Quantum free energy of scalar vibrations on a two-dimensional net with coordination 4, 5 and 6 at T = 1/10

The infinite net has sites A to E in each cell (r₁,r₂). The bonds are A–A(0,1), A–C(−1,0), A–D, A–D(0,−1), B–B(0,1), B–D, B–D(0,−1), B–E, B–E(0,−1), C–C(0,1), C–E, C–E(0,−1) and their translates, where a bare letter means cell 0. Each site has one displacement u, with mass 1. Bonds have energy ½κ(u − u′)², with κ = 1 on every bond. With ħ and Boltzmann's constant 1, bound W, the excess of the quantum over the classical free energy per mode.

Bounds are rounded outwards (lower ones down, upper ones up), and the gaps between them come from the printed numbers.

W is the mean of g = T ln(sinh y/y), y = 5√x, over the eigenvalues x = ω² of D, the matrix of force constants. As a sum of T ln(1 + x/ν²) over Matsubara frequencies ν, g(x) has derivatives of alternating sign. The absolute entries of D map the site weights (1, 2, 1, 1, 1) to (10, 20, 10, 10, 10), at most 10 times as much, so x ≤ 10.

Summing the squares in a row of Dᵏ gives the diagonal of D²ᵏ.
At A and C, D²: 5² + 5×1² = 30; D⁴: 30² + 10² + 2×9² + 2×8² + 3×2² + 8×1² = 1310.
At B, D²: 6² + 6×1² = 42; D⁴: 42² + 2×10² + 4×9² + 2×2² + 10×1² = 2306.
At D and E, D²: 4² + 4×1² = 20; D⁴: 20² + 2×9² + 2×8² + 3×2² + 8×1² = 710.

For k = 0, 1, …, the moments mₖ = ⟨xᵏ⟩ begin 1, 24/5, 142/5, 924/5, 6346/5, 45064/5, 327088/5, 2410152/5. The means of (10 − x)xᵏ begin 26/5, 98/5, 496/5, 2894/5, 18396/5, 123552/5.

A Gauss, Radau or Lobatto rule replaces the spectrum by a few weighted nodes with the same moments up to order K, fixing none, one or both ends of x's range as nodes. The others are the roots of a polynomial that is orthogonal under the weight which vanishes at those ends. The rule integrates a Hermite interpolant of g, whose remainder has one sign, so rules with a node at 0 give lower bounds and the others upper bounds.
K = 1: Lobatto gives (13/25) g(0) + (12/25) g(10), so W ≥ 0.593.
   Gauss gives g(24/5), so W ≤ 0.787.
K = 2: Radau gives (67/355) g(0) + (288/355) g(71/12), so W ≥ 0.727.
   Radau gives (338/405) g(49/13) + (67/405) g(10) ≈ 0.56260 + 0.20443, so W ≤ 0.768.
K = 3: Lobatto gives (823/6200) g(0) + 0.7841 g(248/49) + (503/6050) g(10) ≈ 0 + 0.6379 + 0.1027, so W ≥ 0.740.
   Gauss, from the roots of 67x² − 606x + 1006, gives 0.44047 g(2.1906) + 0.55953 g(6.8541) ≈ 0.20727 + 0.54975, so W ≤ 0.758.
K = 4: Radau, from the roots of 503x² − 5274x + 11839, gives 0.06833 g(0) + 0.48705 g(3.2557) + 0.44462 g(7.2294) ≈ 0 + 0.29851 + 0.45138, so W ≥ 0.7498.
   Radau, from the roots of 823x² − 6659x + 9399, gives 0.35741 g(1.8216) + 0.61037 g(6.2696) + 0.032220 g(10) ≈ 0.1482 + 0.5676 + 0.0398, so W ≤ 0.7556.
K = 5: Lobatto, from the roots of 9399x² − 91846x + 187295, gives 0.056666 g(0) + 0.43399 g(2.8997) + 0.49616 g(6.8722) + 0.0131865 g(10) ≈ 0 + 0.24648 + 0.48828 + 0.01630, so W ≥ 0.7510.
   Gauss, from the roots of 4045x³ − 51578x² + 178109x − 137624, gives 0.1900 g(1.084) + 0.44537 g(4.207) + 0.36467 g(7.460) ≈ 0.0544 + 0.3222 + 0.3774, so W ≤ 0.7540.
K = 6: Radau, from the roots of 68812x³ − 994011x² + 4252334x − 5085259, gives 0.03687 g(0) + 0.2624 g(2.006) + 0.38153 g(4.8637) + 0.319168 g(7.57606) ≈ 0 + 0.11627 + 0.30268 + 0.33344, so W ≥ 0.7523.
   Radau, from the roots of 265333x³ − 3192519x² + 10139686x − 6848981, gives 0.15943 g(0.92325) + 0.4287 g(3.854) + 0.40722 g(7.2553) + 0.004615 g(10) ≈ 0.04052 + 0.29317 + 0.41432 + 0.00570, so W ≤ 0.7538.

Gaps are relative to the last row's midpoint, W ≈ 0.753, and some odd K are skipped.
K | W ≥ | W ≤ | gap/W
6 | 0.7523 | 0.7538 | 0.20%
7 | 0.75262 | 0.75339 | 0.10%
8 | 0.75295 | 0.75332 | 0.049%
10 | 0.75307 | 0.75320 | 0.017%
12 | 0.753126 | 0.753166 | 0.0053%
14 | 0.753139 | 0.753153 | 0.0019%
16 | 0.7531436 | 0.7531485 | 0.00065%
18 | 0.7531451 | 0.7531469 | 0.00024%
20 | 0.75314566 | 0.75314633 | 8.9×10⁻⁵%
These rules and 20 exact moments took 0.2 s. The Wigner–Kirkwood series begins 2 − 355/36 + 2750/27 − 1983125/1512 ≈ −1218, with growing terms. Over a range of T, K = 8 gives:
T | W ≥ | W ≤
2/5 | 0.402454 | 0.402455
1/5 | 0.592552 | 0.592577
1/10 | 0.75295 | 0.75332
1/20 | 0.8669 | 0.8682
1/40 | 0.9409 | 0.9429

Doubling the mass of every D changes the moments to 1, 22/5, 126/5, 161, 5442/5, …, and K = 20 then gives 0.70418578 ≤ W′ ≤ 0.70418658. The reduced isotopic partition-function ratio r per D has ln r = 5(W − W′)/T, so 2.447954 ≤ ln r ≤ 2.448028, where Bigeleisen and Mayer's first-order formula gives 8.33.